Confining the equilibrium size of ¹A₁ in two electrons on five charges 3/4 (twisted bow tie)

Two electrons move in the continuum around fixed point charges: the equilateral triangles X(1)–X(2)–X(3) and X(1)–X(4)–X(5), of side R, point in opposite directions from X(1), in perpendicular planes. In atomic units Ĥ = h₁ + h₂ + 1/r₁₂ + C/R, with h = −∇²/2 − (3/4)/r_X(1) − (3/4)/r_X(2) − (3/4)/r_X(3) − (3/4)/r_X(4) − (3/4)/r_X(5). Here C/R is the centres' exact repulsion, so C is 6·(9/16)/1 + 4·(9/16)/1.871 ≈ 4.578. The point group is D2d, with X(1) at (0, 0, 0)R and X(2) at (0.35, −0.35, 0.87)R and the others placed by symmetry. E(R) is the lowest level in ¹A₁ (totally symmetric). Where is its minimum, with the shape held fixed?

Bounds are rounded outwards (lower ones down, upper ones up), C is rounded down in the bound for small R, and each chord's constant term comes from its rounded slope. Gaps and percentages come from the printed numbers, and the gaps are rounded up.

At each size, h is replaced by certified lower bounds on its levels, and 1/r₁₂ by the smaller (Q r₁₂ Q)⁻¹ on a set Q of orbital pairs. That is Bazley's lower bound on E, and it also gives a ρ below the next level. A normalized ψ of K correlated Gaussians gives the upper bound λ, with residual r = (Ĥ − λ)ψ. For a shift c that makes Ĥ + c positive, (Ĥ − E)(Ĥ − ρ)/(Ĥ + c) ≥ 0. This weighted form of Temple's inequality puts E within the gap μ(ρ + c)/(ρ − λ) of λ, for a certified μ ≥ ⟨r|(Ĥ + c)⁻¹|r⟩, rounded up far enough to cover the rounding of λ. An uncertified scan with a small basis locates the well and guides the choice of sizes. At R = 2.48, where ρ = −0.300 and c = 2.125:

K | λ | weighted gap
8 | −0.6932 | 0.00822·1.825/0.3932 ≤ 0.0382
16 | −0.69583 | 0.00201·1.825/0.39583 ≤ 0.00927
32 | −0.69646 | 0.000350·1.825/0.39646 ≤ 0.00162
64 | −0.696578 | 3.86×10⁻⁵·1.825/0.396578 ≤ 0.000178
128 | −0.6965903 | 5.25×10⁻⁶·1.825/0.3965903 ≤ 0.0000242

The well's lowest upper bound is U = −0.6965903, at R = 2.48. Other sizes, each with its own c, can do with fewer Gaussians where they lie well above that:

R | Bazley | ρ | K | λ | weighted gap | best lower bound L | seconds
1.3 | −0.4860 | 0.575 | 8 | −0.4587 | 0.00878·3.554/1.0337 ≤ 0.0302 | −0.4860 | 8.6
2.1 | −0.6998 | −0.169 | 32 | −0.68577 | 0.000271·2.352/0.51677 ≤ 0.00124 | −0.68701 | 13
2.39 | −0.7057 | −0.273 | 128 | −0.6961038 | 4.20×10⁻⁶·1.862/0.4231038 ≤ 0.0000185 | −0.6961223 | 86
2.455 | −0.7079 | −0.293 | 128 | −0.6965523 | 4.85×10⁻⁶·1.833/0.4035523 ≤ 0.0000221 | −0.6965744 | 76
2.48 | −0.7077 | −0.300 | 128 | −0.6965903 | 5.25×10⁻⁶·1.825/0.3965903 ≤ 0.0000242 | −0.6966145 | 72
2.51 | −0.7075 | −0.308 | 128 | −0.6965457 | 5.03×10⁻⁶·1.799/0.3885457 ≤ 0.0000233 | −0.6965690 | 86
2.59 | −0.7063 | −0.327 | 128 | −0.6959891 | 4.71×10⁻⁶·1.776/0.3689891 ≤ 0.0000227 | −0.6960118 | 75
3 | −0.6943 | −0.401 | 64 | −0.686132 | 4.50×10⁻⁵·1.644/0.285132 ≤ 0.000260 | −0.686392 | 28
5 | −0.6081 | −0.494 | 8 | −0.5995 | 0.00960·1.681/0.1055 ≤ 0.1530 | −0.6081 | 8.0
11 | −0.5409 | −0.522 | 8 | −0.5371 | 0.00352·2.362/0.0151 ≤ 0.5507 | −0.5409 | 16
23 | −0.5508 | −0.541 | 8 | −0.540 | no bound | −0.5508 | 13
50 | −0.5571 | −0.553 | 8 | −0.5521 | no bound | −0.5571 | 16

Scaling lengths by R turns R²Ĥ into a kinetic energy plus R times a fixed potential, so R²E is concave and lies above its chords. Between sizes a and b, R²(E − U) is therefore at least its own chord less |U|(R − a)(b − R). Give each size with L > U the reach w = R√((L − U)/|U|), rounded down. By Cauchy–Schwarz, E stays above U between two sizes whose reaches add up to more than the step between them:

R | L − U | w | w + next w, against the step
1.3 | 0.2105903 | 0.714 | 0.96 > 0.8
2.1 | 0.0095803 | 0.246 | 0.3079 > 0.29
2.39 | 0.0004680 | 0.0619 | 0.0736 > 0.065
2.455 | 0.0000159 | 0.0117 | —
2.48 | −0.0000242 | no reach | —
2.51 | 0.0000213 | 0.0138 | 0.0884 > 0.08
2.59 | 0.0005785 | 0.0746 | 0.4366 > 0.41
3 | 0.0101983 | 0.362 | 2.142 > 2
5 | 0.0884903 | 1.78 | 6.98 > 6
11 | 0.1556903 | 5.2 | 15.7 > 12
23 | 0.1457903 | 10.5 | 32.8 > 27
50 | 0.1394903 | 22.3 | —

For small R, uniting the centres and dropping the electrons' repulsion (1s², charge 15/4) gives E ≥ −14.0625 + 4.5776/R, which is at least 1.19 up to R = 0.3. Its reach there is 0.493, and 1.207 > 1 joins it to R = 1.3. For large R, the lowest level of h is above −0.3413 at R = 50 and never falls on stretching (Lieb and Simon), so from there on E ≥ −0.6826 > U. Over all R, then, E is lowest between R = 2.455 and 2.51 (±1.1%). The chords there, rounded down to R²E ≥ 4.2652429 − 3.4474600R and 4.3125894 − 3.4665513R, keep E above −0.696619 and −0.696622, so that minimum is in [−0.696622, −0.6965903]. E is at least −0.5409 at R = 11 and down to −0.5521 or less at 50, so a barrier separates the well from the latter size. Scaling a trial function of kinetic energy T from its own size a gives E(R) ≤ T(a/R)² + (λ − T)(a/R). That is weakest between R = 5 and 11, where T = 0.4208 and 0.5521, and keeps E below −0.466 all the way. So the barrier is between 0.1556903 and 0.230622 high. The minimum is between 0.1340903 and 0.134122 below separated centres with one 1s electron on a charge 3/4 and one 1s electron on another charge 3/4 (−9/32 − 9/32 = −0.5625), a depth known to ±0.012%. Other ways of breaking up, or of changing shape, may lie lower. Bazley's bounds alone first exceed U at R = 1.3 and 3, going outwards.